Spectral gap of a quantum graph with eight vertices and 14 wires

The wires are AF, BF of length 1; AB, AD, CE, DE, EG of length 2; AC, BC, BH, DF, DG, DH, GH of length 4. The Hamiltonian is −d²/dx², with ψ continuous and outgoing slopes that add up to zero at each vertex, so λ₁ = 0. Bound the gap λ₂. How far does it rise when two vertices are merged?

Bounds are rounded outwards (lower ones down, upper ones up). Percentages and ratios come from the printed bounds.

No single cut disconnects the graph, so rearrangement compares it with a ring of the same length 40: λ₂ ≥ π²/400 ≥ 0.0246.

From above, take ψ linear on each wire, with A = −8, B = −8, C = −9, D = 2, E = 2, F = −8, G = 12, H = 12.

wire | ℓ | ∫ψ′² | ∫ψ | ∫ψ²
AB | 2 | 0 | −16 | 128
AC | 4 | 1/4 | −34 | 868/3
AD | 2 | 50 | −6 | 104/3
AF | 1 | 0 | −8 | 64
BC | 4 | 1/4 | −34 | 868/3
BF | 1 | 0 | −8 | 64
BH | 4 | 100 | 8 | 448/3
CE | 2 | 121/2 | −7 | 134/3
DE | 2 | 0 | 4 | 8
DF | 4 | 25 | −12 | 208/3
DG | 4 | 25 | 28 | 688/3
DH | 4 | 25 | 28 | 688/3
EG | 2 | 50 | 14 | 344/3
GH | 4 | 0 | 48 | 576
all | 40 | 336 | 5 | 2290

With its mean removed, λ₂ ≤ 336/(2290 − 5²/40) = 896/6105 ≤ 0.1468.

On all such functions, ∫ψ′² − 0.144∫ψ² has the diagonal (1.818, 1.472, 0.52, 0.982, 1.212, 1.962, 0.52, 0.174) and the off-diagonals −1.024 for ℓ = 1, −0.548 for ℓ = 2 and −0.346 for ℓ = 4. Of its pivots 1.82, 1.31, 0.299, 0.709, −0.796, 5.12, 0.231, 0.042, one is negative, so these functions' gap exceeds 0.144. The rest of a general ψ vanishes at the vertices, adds its energy without a cross term, and costs at least π²/16. By Cauchy–Schwarz, 1/λ₂ ≤ 1/0.144 + 16/π², so λ₂ ≥ 0.1167. Dividing the wires into equal elements, the same two arguments give:

length | nodes | lower | upper | width/upper | time
1 | 34 | 0.1264 | 0.1282 | 1.4% | 2 ms
1/2 | 74 | 0.12669 | 0.12711 | 0.33% | 4 ms
1/4 | 154 | 0.12674 | 0.12685 | 0.087% | 10 ms
1/8 | 314 | 0.126760 | 0.126787 | 0.021% | 70 ms

On a wire of length ℓ, a solution of energy k² is fixed by its end values, which allows an exact count. The number of levels below k² is Σ⌊kℓ/π⌋ plus the number of negative Gaussian pivots of the vertex matrix with diagonal Σ cot kℓ and off-diagonals −1/sin kℓ.

Here every kℓ is below π, so only the pivots count.

k | pivots, A to H | count
0.35604 | 5.15, 3.69, 0.790, 1.98, −2.46, 14.8, 0.660, 4.8×10⁻⁵ | 1
0.35605 | 5.15, 3.69, 0.790, 1.98, −2.46, 14.8, 0.660, −0.00039 | 2

The count alone gives 0.1267644 ≤ λ₂ ≤ 0.1267717, and its lower bound is 5.2 times the first one.

Merging is one constraint, so the new gap lies between λ₂ and λ₃. The same count gives λ₃ ≤ 0.1884, and is repeated for seven of the 28 pairs, starting where the trial ψ differs most.

merged | trial ψ at its vertices | new λ₂ ≥ | new λ₂ ≤ | change of midpoint
C with G | −9, 12 | 0.18314 | 0.18315 | +44%
B with G | −8, 12 | 0.15421 | 0.15422 | +22%
C with D | −9, 2 | 0.14278 | 0.14279 | +13%
B with D | −8, 2 | 0.14122 | 0.14123 | +11%
D with H | 2, 12 | 0.13626 | 0.13627 | +7.5%
A with C | −8, −9 | 0.12699 | 0.12700 | +0.18%
A with F | −8, −8 | 0.12677 | 0.12678 | unresolved

Among these, the largest rise is 44%, for C with G.